Six protons and seven neutrons in the 0f7/2 shell with pairing and a quadrupole force: bounds on the lowest I = 7/2, T = 1/2 level

Six protons and seven neutrons occupy one j = 7/2 orbit, a finite basis of 16 states, as in the simplest model of ⁵³Fe on a ⁴⁰Ca core. In MeV,
H = −1.5 n₀ − 0.81 n₁ − 0.47 n₂ − 0.05 n₃ + 0.33 n₄ + 0.52 n₅ + 0.33 n₆ − 0.47 n₇,
where n_J counts the pairs of angular momentum J = 0, …, 7 (isospin 1 for even J, 0 for odd). The pair energies are those of a quadrupole–quadrupole attraction, rounded, with a further 0.5 MeV of attraction for J = 0. Bound E, the lowest of the three levels with total spin I = 7/2 and isospin T = 1/2.

Bounds are rounded outwards (lower ones down, upper ones up). Gaps and percentages come from the printed numbers.

⟨H⟩ depends only on the mean n_J ≥ 0, so minimizing it under any conditions that every state obeys bounds E from below. There are 13·12/2 = 78 pairs, so E ≥ 78·(−1.5) = −117. Written as a sum over pairs, T² fixes Y = n₀ + n₂ + n₄ + n₆ at T(T + 1)/2 + 3·13·11/8 = 54. Likewise I² fixes X = 2 n₁ + 6 n₂ + 12 n₃ + 20 n₄ + 30 n₅ + 42 n₆ + 56 n₇ at I(I + 1) + 13·11·j(j + 1) = 63/4 + 9009/4 = 2268. These sum rules give −52.02, at n₀ = 32, n₆ = 22 and n₇ = 24.

The square of the rank-k multipole operator (k = 2, …, 7) can't be negative. Recoupled into pairs, it is G_k = 13 + 2 Σ R_k(J) n_J ≥ 0, with R_k(J) = −8(−1)^J{7/2 7/2 J; 7/2 7/2 k} (a 6j symbol). The isovector one (k ≥ 1) is G′_k = 39 + 2 (Σ_(J even) − 3 Σ_(J odd)) R_k(J) n_J ≥ 0. The three holes form pairs too. In a channel of w = 2J + 1 (singlet) or 3(2J + 1) (triplet) states, reordering the operators counts h_J = n_J + w(1 − 2·13/16) ≥ 0 of them, so n₀ ≥ 15/8, n₁ ≥ 15/8, n₂ ≥ 75/8, n₃ ≥ 35/8, n₄ ≥ 135/8, n₅ ≥ 55/8, n₆ ≥ 195/8 and n₇ ≥ 75/8. The SO(5) quasi-spin Casimir gives n₀ = [(13 − v)(9 − v)/4 + t(t + 1) − 3/4]/8 at seniority v and reduced isospin t. State counting allows (v, t) = (1, 1/2) and (3, 1/2), with n₀ = 3 and 15/8, so n₀ ≤ 3.

Of these 22 inequalities the minimum violates 14. Each step imposes the violated one that raises the bound most. Only the closest runners-up are named, and bounds come from the unrounded minima.
1. Imposing n₀ ≤ 3 gives E ≥ −26.02, at n₀ = 3, n₂ = 203/6, n₆ = 103/6 and n₇ = 24. In its place, G′₃ (which was −78) would give −26.77, G₃ (which was −63) would give −26.80 and G₇ (which was −51) would give −27.07.
2. Imposing n₅ ≥ 55/8 gives E ≥ −15.24, at n₀ = 3, n₂ ≈ 28.87, n₅ = 55/8, n₆ ≈ 22.13 and n₇ = 137/8. In its place, n₄ ≥ 135/8 would give −17.77, G′₁ (which was −122) would give −18.35 and G₇ (which was −25) would give −18.83.
3. Imposing n₄ ≥ 135/8 gives E ≥ −6.99, at n₀ = 3, n₂ = 167/9, n₄ = 135/8, n₅ = 55/8, n₆ ≈ 15.57 and n₇ = 137/8. In its place, G′₄ (which was −15) would give −8.52.
4. Imposing n₃ ≥ 35/8 gives E ≥ −0.88, at n₀ = 3, n₂ = 317/24, n₃ = 35/8, n₄ = 135/8, n₅ = 55/8, n₆ = 251/12 and n₇ = 51/4. In its place, n₆ ≥ 195/8 would give −1.94.
5. Imposing n₆ ≥ 195/8 gives E ≥ 1.10, at n₀ = 3, n₁ = 83/36, n₂ = 39/4, n₃ = 35/8, n₄ = 135/8, n₅ = 55/8, n₆ = 195/8 and n₇ = 94/9. In its place, G′₁ (which was −28) would give 0.88.
Now all 22 hold. The linear program's multipliers give a certificate, in which no term after the first is negative in this sector. Using Σ n_J = 78,
H = 7991/7200 + (893/900) (3 − n₀) + (623/540) h₅ + (961/1350) h₄ + (941/1350) h₃ + (43/75) h₆ + (17/54) (Y − 54) + (17/2700) (X − 2268) ≥ 7991/7200.
Leaving out one group at a time, the linear program falls to −1.66 without the hole pairs and to 0.74 without seniority, and can spare the G′_k, the even-rank G_k or the odd-rank G_k.

Trial states in this sector bound E from above. The one of seniority 1, with n_J ≈ 3.00, 2.00, 9.44, 4.67, 17.00, 7.33, 24.56, 10.00, gives E ≤ 2.04. One of greatest G₂, with n_J ≈ 2.62, 2.29, 10.08, 4.45, 16.92, 6.88, 24.38, 10.37, gives E ≤ 1.58. The best I = 7/2, T = 1/2 vector in 16 determinants (10 ms), with n_J ≈ 2.75, 2.23, 9.93, 4.50, 16.93, 6.92, 24.39, 10.35, gives E ≤ 1.55. The best vector's excess of 0.45 MeV over 1.10 comes from the certificate's terms (multiplier times value in the unrounded state), led by (893/900)·0.251 for (3 − n₀) (55%), (941/1350)·0.129 for h₃ (20%), (623/540)·0.0411 for h₅ (11%) and (961/1350)·0.0533 for h₄ (8%). The other 6% is rounding and smaller terms.

For O of the form a†a†a† (T1) or a†a†a (T2), the three-body terms of O†O + OO† ≥ 0 cancel, which leaves 37 matrix conditions on the n_J, of size ≤ 8. Step 5 satisfies them all, so they gain nothing.
conditions | E ≥ | gap | time
sum rules | −52.02 | 2339% | <1 ms
linear program | 1.10 | 20% | 2 ms
+ T1 | 1.10 | 20% | 20 ms
+ T2 | 1.10 | 20% | 30 ms
Gaps to the upper bound are shares of the 2.29 MeV of binding below 3.84, the mean energy of all T = 1/2 states. So 1.10 ≤ E ≤ 1.55 MeV.

Nearby spins have these numbers of levels, two lower bounds and upper bound.
I | levels | linear program | + T1, T2 | E ≤
1/2 | 1 | 2.13 | 2.13 | 4.25
3/2 | 1 | 2.15 | 2.15 | 3.92
5/2 | 2 | 2.18 | 2.18 | 3.27
7/2 | 3 | 1.10 | 1.10 | 1.55
9/2 | 2 | 2.28 | 2.28 | 2.64
11/2 | 2 | 2.35 | 2.35 | 3.21
13/2 | 2 | 2.49 | 2.58 | 3.89
15/2 | 1 | 2.81 | 2.85 | 4.02
The lowest T = 1/2 level lies at or below 1.55. Run on all 10 possible spins, listed or not, the linear program proves that it has I = 7/2, the least bound among the rest being 2.13 at I = 1/2.